Building the Kantorovich potential of six electrons on 13 sites of a triangular lattice

A finite lattice model has six electrons, at most one per site. Along two unit vectors at 60°, the sites are A (3,0), B (4,0), C (2,1), D (3,1), E (5,1), F (1,2), G (2,2), H (3,2), J (4,2), K (0,3), L (1,3), M (2,3), P (2,4):

     A B
    C D   E
   F G H J
  K L M
       P

The Coulomb pair energy 120/r is rounded to w = 120, 69, 60, 45, 40, 35, 33, 28 at squared distances r² = 1, 3, 4, 7, 9, 12, 13, 19. The mean occupations are ρ = A 0.3, B 0.3, C 0.6, D 0.8, E 0.1, F 0.4, G 0.9, H 0.9, J 0.3, K 0.1, L 0.5, M 0.6, P 0.2. A plan is a mixture of configurations (lists of occupied sites) with these means, and V is the least mean repulsion of any plan. No quantum state with these occupations has less.

The pair energies are
    B   C   D  E   F   G   H   J   K   L   M   P
A 120 120 120 45  60  69  60  45  40  45  45  33
B      69 120 69  45  60  69  60  33  40  45  35
C         120 40 120 120  69  45  60  69  60  40
D             60  69 120 120  69  45  60  69  45
E                 33  45  69 120  28  35  45  40
F                    120  60  40 120 120  69  45
G                        120  60  69 120 120  60
H                            120  45  69 120  69
J                                 33  45  69  60
K                                    120  60  45
L                                        120  69
M                                            120

Given any potential u on the sites, call a configuration's repulsion minus its sum of u its net energy. If c is the lowest of the 1716 net energies, averaging gives V ≥ c + Σ u_i ρ_i. Start from the potential of ρ less the one unit of charge nearest the site (its own first), rounded: u = A 338, B 306, C 425, D 475, E 236, F 386, G 524, H 464, J 299, K 254, L 388, M 429, P 262. The lowest is ADFGJM, with c = 1144 − 338 − 475 − 386 − 524 − 299 − 429 = −1307, so V ≥ −1307 + 2514.3 = 1207.3.

If every lowest configuration has at most k electrons in a set S, but ρ(S) > k, raising u on S by δ gains δ(ρ(S) − k), until a fuller configuration ties. Each step scans many sets for an S with a large gain. It lists the configurations that are lowest, then one that ties with them soonest and its present net energy.
1. S = CDGH has ρ = 3.2 but gets 2 from ADFGJM. CDEFHM has 3 there, at 1123 − 425 − 475 − 236 − 386 − 464 − 429 = −1292, so δ = 15. Now u = (338, 306, 440, 490, 236, 386, 539, 479, 299, 254, 388, 429, 262), c = −1337, V ≥ 1225.3.
2. S = BDFGHLM has ρ = 4.4 but gets 4 from ADFGJM, CDEFHM, CDEHLM. ADFGHM has 5 there, at 1341 − 338 − 490 − 386 − 539 − 479 − 429 = −1320, so δ = 17. Now u = (338, 323, 440, 507, 236, 403, 556, 496, 299, 254, 405, 446, 262), c = −1405, V ≥ 1232.1.
3. S = HJ has ρ = 1.2 but gets 1 from ADFGHM, ADFGJM, BDFGHM, CDEFHM, CDEHLM, DEFGHM. BCGHJL has 2 there, at 1135 − 323 − 440 − 556 − 496 − 299 − 405 = −1384, so δ = 21. Now u = (338, 323, 440, 507, 236, 403, 556, 517, 320, 254, 405, 446, 262), c = −1426, V ≥ 1236.3.
4. S = CDGHJKMP has ρ = 4.4 but gets 4 from ADFGHM, ADFGJM, BCGHJL, BDFGHM, CDEFHM, CDEHLM, DEFGHM. CDGHJL has 5 there, at 1326 − 440 − 507 − 556 − 517 − 320 − 405 = −1419, so δ = 7. Now u = (338, 323, 447, 514, 236, 403, 563, 524, 327, 261, 405, 453, 269), c = −1454, V ≥ 1239.1.
5. S = CGKMP has ρ = 2.4 but gets 2 from ADFGHM, ADFGJM, BCGHJL, BDFGHM, CDEFHM, CDEHLM, CDGHJL, DEFGHM. BCGHKM has 4 there, at 1119 − 323 − 447 − 563 − 524 − 261 − 453 = −1452, so δ = 2/2 = 1. Now u = (338, 323, 448, 514, 236, 403, 564, 524, 327, 262, 405, 454, 270), c = −1456, V ≥ 1239.5.
6. S = DKP has ρ = 1.1 but gets at most 1 from ADFGHM, ADFGJM, BCGHJL, BCGHKM, BCGHLP, BDFGHM, CDEFHM, CDEHLM, CDGHJL, DEFGHM. CDGHLP has 2 there, at 1270 − 448 − 514 − 564 − 524 − 405 − 270 = −1455, so δ = 1. Now u = (338, 323, 448, 515, 236, 403, 564, 524, 327, 263, 405, 454, 271), c = −1457, V ≥ 1239.6.

The lowest configurations can now be mixed into ρ, and such a plan attains the bound:
probability | configuration | repulsion | sum of u
0.2 | ADFGHM | 1341 | 2798
0.2 | CDGHJL | 1326 | 2783
0.1 | ADFGJM | 1144 | 2601
0.1 | BCGHKM | 1119 | 2576
0.1 | BCGHLP | 1078 | 2535
0.1 | BDFGHM | 1326 | 2783
0.1 | CDEHLM | 1125 | 2582
0.1 | CDGHLP | 1270 | 2727
Hence V = 0.2·1341 + 0.2·1326 + 0.1·1144 + 0.1·1119 + 0.1·1078 + 0.1·1326 + 0.1·1125 + 0.1·1270 = 1239.6, which is 151.75 below the mean field, Σ_{i<j} w_ij ρ_i ρ_j = 1391.35. Relative to that 151.75, the gap was 21% initially, 9.4% after step 1, 2.2% after step 3 and 0.066% after step 5.